Sums of squares for the gap of a qutrit chain with a matrix-product ground state

On an infinite chain with the states |0⟩, |1⟩, |2⟩, Ω has amplitudes ⋯A(s₁)A(s₂)⋯, where
A(0) = [[0,0], [0,2]]
A(1) = [[0,3], [3,0]]
A(2) = [[2,0], [0,0]]
In H = Σhᵢ, each h = 2P₁ + P₂ + P₃ + 3P₄ + 3P₅ acts on 2 adjacent sites. The P's project on the spans of these orthogonal vectors (squared norms in brackets):
P₁: φ₁ = |02⟩ (1)
P₂: φ₂ = |20⟩ (1)
P₃: φ₃ = 9|00⟩ − 4|11⟩ + 9|22⟩ (178)
P₄: φ₄ = |01⟩ − |12⟩ (2)
P₅: φ₅ = |10⟩ − |21⟩ (2)
Bound the bulk gap Δ.

All bounds are rounded outwards (lower ones down, upper ones up). The percentage width comes from the printed bounds, as does the factor after “at least”, which is rounded down.

The entries of A(s₁)A(s₂) give the 2-site states that occur in Ω:
(1,1): 9|11⟩ + 4|22⟩
(1,2): 6|10⟩ + 6|21⟩
(2,1): 6|01⟩ + 6|12⟩
(2,2): 4|00⟩ + 9|11⟩
They span 4 of 9 dimensions. Products of length 2 span all 2×2 matrices and 3 sites have exactly 4 zero-energy states. So on any longer stretch those differ only by their end indices, and Ω is the infinite chain's only one.

The transfer map E(X) = ΣA(s)XA(s)ᵀ is [[4,9], [9,4]] on X₁₁,X₂₂ and [[0,9], [9,0]] on X₁₂,X₂₁. From (x + 9)(x + 5)(x − 9)(x − 13) = 0 its top eigenvalue is λ = 13, with left eigenvector L = diag(1, 1) and right R = diag(1, 1). The next in modulus is 9, so the correlation length is 2.72.

Upper bound. Superpose, with phases zˣ = e^(ikx), the states in which site x has B in place of A, where B(0) = e₁₂, B(1) = e₁₁ − e₂₂, B(2) = −e₂₁ in matrix units eᵢⱼ. A term of H feels only the copies with B under it, and each φ contributes:
φ | N = ⟨φ|BA + zAB⟩ | weight × tr(N†LNR)/‖φ‖²
φ₁ | −2ze₂₁ | 8
φ₂ | 2ze₁₂ | 4
φ₃ | (6+12z)e₁₂ + (−6−12z)e₂₁ | 180/89 + (144/89) cos k
φ₄ | (1+3z)e₁₁ − 2ze₂₂ | 21 + 9 cos k
φ₅ | −2ze₁₁ + (1+3z)e₂₂ | 21 + 9 cos k
The sum 4986/89 + (1746/89) cos k, over λ²tr(LR) = 338, is the energy per site: 0.1077 at k = π. Copies 0,1,2,3 sites apart overlap by 2/13, −15/169, 135/2197, −0.0425, and the Fourier sum of all overlaps is the squared norm per site, 19/26. So Δ ≤ 0.148. The single mode Σₓe^(ikx)(Oₓ − ⟨O⟩)Ω with O = |1⟩⟨0| and k = 0 gives 0.369. Optimizing B on 1, 2, 3, 4, 5 sites (8, 24, 72, 216, 648 parameters, 2 s) gives Δ ≤ 0.147, 0.137, 0.135, 0.134, 0.133 at k = 0.

A short certificate, checked exactly, is M = 0.25{h₁,h₂} + 0.5{h₂,h₃} + 0.25{h₃,h₄} + 0.5{h₁,h₃} + 0.5{h₂,h₄} + {h₁,h₄} + ΣᵢΣ_P aᵢ(P) g(P) Pᵢ ≥ 0, where h = Σg(P) P:
P | g | a₁, a₂, a₃, a₄ | g − Σa
P₁ | 2 | 0.25, 0.7, 0.71, 0.28 | 0.06
P₂ | 1 | 0.15, 0.3, 0.3, 0.19 | 0.06
P₃ | 1 | 0.1, 0.35, 0.35, 0.14 | 0.06
P₄ | 3 | 0.34, 1.15, 1.13, 0.32 | 0.06
P₅ | 3 | 0.35, 1.15, 1.14, 0.3 | 0.06
The anticommutators have total weight 1 at each distance up to 3, as in H², and farther terms commute and have products ≥ 0. So the translates of M add up to at most H² − 0.06H, and Δ ≥ 0.06.

Lower bounds. Let εₘ be the least nonzero level of m consecutive terms with open ends. Terms more than 1 apart commute, so their products are ≥ 0, and ‖h‖ ≤ 3. Squaring the block and adding its translates, as Knabe did, then gives Δ ≥ (mεₘ − 3)/(m − 1), which no length below makes positive. More flexibly, a semidefinite program makes Σᵢⱼhᵢhⱼ/(m − |i − j|) − γΣhᵢ/m + Y⊗1 − 1⊗Y ≥ 0 on the block, where Y acts on the excited states of m − 1 terms, within each class of strings that they connect. Over all translates Y cancels and only distant products are missing, so H² ≥ γH and Δ ≥ γ.
m | largest matrix | εₘ ≥ | unknowns in Y | γ | seconds
2 | 7 | 0.5914 | 5 | fails (≈ −0.11) | 0.02
3 | 19 | 0.4487 | 59 | 0.0444 | 0.06
4 | 51 | 0.3660 | 525 | 0.0903 | 0.3
5 | 141 | 0.3095 | 4407 | 0.108 | 19
6 | 393 | 0.2733 | – | not run | 0.3

What mattered at m = 4. Each version of that inequality is limited by a worst block state (uncertified), whose products at distance 0, 1, … add up to about the best γ, in units of its energy. With Y = 0 it has 15, 35, 35, 15% of its energy on successive terms (averaged over degenerate states), whereas Y forces equal shares.
version | % of its energy in the leading parts of h | products by distance | γ
Y = 0 | P₁: 30, P₅: 27, P₂: 26, P₄: 15, the rest: 2 | 2.134, −2.284, 0.037, 0.003 | none
no products beyond distance 1 | P₁: 26, P₂: 26, P₅: 22, P₃: 14, the rest: 12 | 1.9491, −1.9167 | 0.0323
full | P₁: 26, P₅: 21, P₂: 21, P₃: 20, the rest: 12 | 1.9304, −1.8686, 0.0229, 0.0056 | 0.0903
The best trial state puts 20, 16, 9, 24, 31% of its energy in P₁, P₂, P₃, P₄, P₅.

So 0.108 ≤ Δ ≤ 0.133, a width of 19% of the upper bound. The level ε₆ exceeds Δ by a factor of at least 2.0. A ring of 9 sites has gap 0.132 (uncertified).